Partition function of an Ising spin glass on the Heawood graph

Spins σ = ±1 on sites a to n have H = −ΣJσσ′ over 21 bonds.
J = 1: af, cd, ch, ef, in
J = −1: an, bc, fg, hi, ij, jk
J = 3: de, dm, gh, gl, lm
J = −3: ab, bk, ej, kl, mn
Bound ln Z at kT = 2.

Bounds are rounded outwards (lower ones down, upper ones up), and the gaps between them come from the printed numbers.

As a trial state, keep only the tree ab, af, bk, ch, de, dm, ej, gh, gl, hi, kl, lm, mn. Correlations multiply along it, with t₁ = tanh(1/2) = 0.4621 and t₃ = tanh(3/2) = 0.9051, so the other bonds' J⟨σσ⟩ are: an via bklm, −t₃⁵; bc via klgh, −t₁t₃⁴; cd via hglm, t₁t₃⁴; ef via dmlkba, −t₁t₃⁶; fg via abkl, t₁t₃⁴; ij via hglmde, −t₁t₃⁶; in via hglm, t₁t₃⁴; jk via edml, −t₃⁵. Gibbs–Bogoliubov adds (2t₁t₃⁴ − 2t₃⁵ − 2t₁t₃⁶)/T to 14 ln 2 + 10 ln cosh(3/2) + 3 ln cosh(1/2), so ln Z ≥ 18.067. Retuning the tree's correlations gives 18.249, with kl moving most, to −0.71.

If a random tree contains each bond with probability ρ, then H is the mean of tree models with couplings J/ρ, and convexity bounds ln Z from above. With the two trees
ab, an, bc, cd, de, fg, gh, gl, ij, in, kl, lm, mn
af, bk, ch, de, dm, ef, ej, gh, gl, hi, jk, kl, mn
equally likely, ln Z ≤ 14 ln 2 + (5/2) ln cosh(3) + (11/2) ln cosh(1) + 5 ln cosh(3/2) ≤ 22.141. Weighting all spanning trees by Π|J| makes ρ = |J| times the effective resistance: it runs from about 0.45 on jk to about 0.78 on ej. The unrounded values give 22.043.

Any n sites can hold Σρ ≤ n − 1, and within that limit the best ρ evens out |J|/ρ. Taking the densest part each time, and then contracting it, gives the bonds among a, b, d, e, j, k, l, m, n, with Σ|J| = 26 for eight tree bonds; then the rest, with Σ|J| = 15 for five tree bonds. So ln Z ≤ 14 ln 2 + 8 ln cosh(13/8) + 5 ln cosh(3/2) ≤ 21.741, whatever the signs.

Splitting Z by the relative signs of some spins merges them into one, which feels the sum of their fields. Each line bounds one branch's ln Z with its own best ρ, after any constant ΣJσσ′/T among the merged spins.
g = k: field −3b − f + 3h − j; 13 ln 2 + 8 ln cosh(3/2) + 4 ln cosh(11/8) ≤ 18.8298
g = −k: field 3b − f + 3h + j + 6l; 13 ln 2 + ln cosh(3) + 7 ln cosh(23/14) + 4 ln cosh(3/2) ≤ 21.6471
g = k = c: field −4b + d − f + 4h − j; 12 ln 2 + 2 ln cosh(2) + 9 ln cosh(3/2) ≤ 18.667
g = k = −c: field −2b − d − f + 2h − j; 12 ln 2 + 6 ln cosh(3/2) + 3 ln cosh(4/3) + 2 ln cosh(5/4) ≤ 16.844
g = −k = c: field 2b + d − f + 4h + j + 6l; 12 ln 2 + ln cosh(3) + ln cosh(2) + 4 ln cosh(7/4) + 5 ln cosh(3/2) ≤ 20.576
g = −k = −c: field 4b − d − f + 2h + j + 6l; 12 ln 2 + ln cosh(3) + ln cosh(2) + 6 ln cosh(7/4) + ln cosh(3/2) + 2 ln cosh(5/4) ≤ 20.599
The table sums Z over these branches and those of further splits, giving each its own retuned tree for the lower bound. The spins are picked greedily for the upper bound, in an untimed search. Gaps are relative to ln Z − 14 ln 2, which by enumeration is 9.168.
spins merged | ln Z ≥ | ln Z ≤ | gap | time
gk | 18.413 | 21.706 | 36% | 0.2 s
gkc | 18.548 | 21.363 | 31% | 0.3 s
gkcm | 18.679 | 21.058 | 26% | 0.5 s
gkcme | 18.815 | 19.936 | 12% | 0.7 s
gkcmea | 18.837 | 19.396 | 6.1% | 1 s
gkcmeai | 18.871 | 18.872 | 0.011% | 0.3 s

Of 28 rings of 6 bonds, 14 are frustrated. Enumeration gives the levels −31 (×10), −29 (×22), −27 (×28), −25 (×64), … and ln Z = 18.872. Bethe's choice ρ = 1 gives 19.580, which the bounds already show to be too high. At other temperatures, without branching, ln Z is bounded as follows.
T | tree ≥ | exact | reweighted ≤
8 | 10.41 | 10.48 | 10.70
4 | 12.34 | 12.58 | 13.39
1 | 32.70 | 33.62 | 41.72
1/2 | 63.42 | 64.34 | 82.70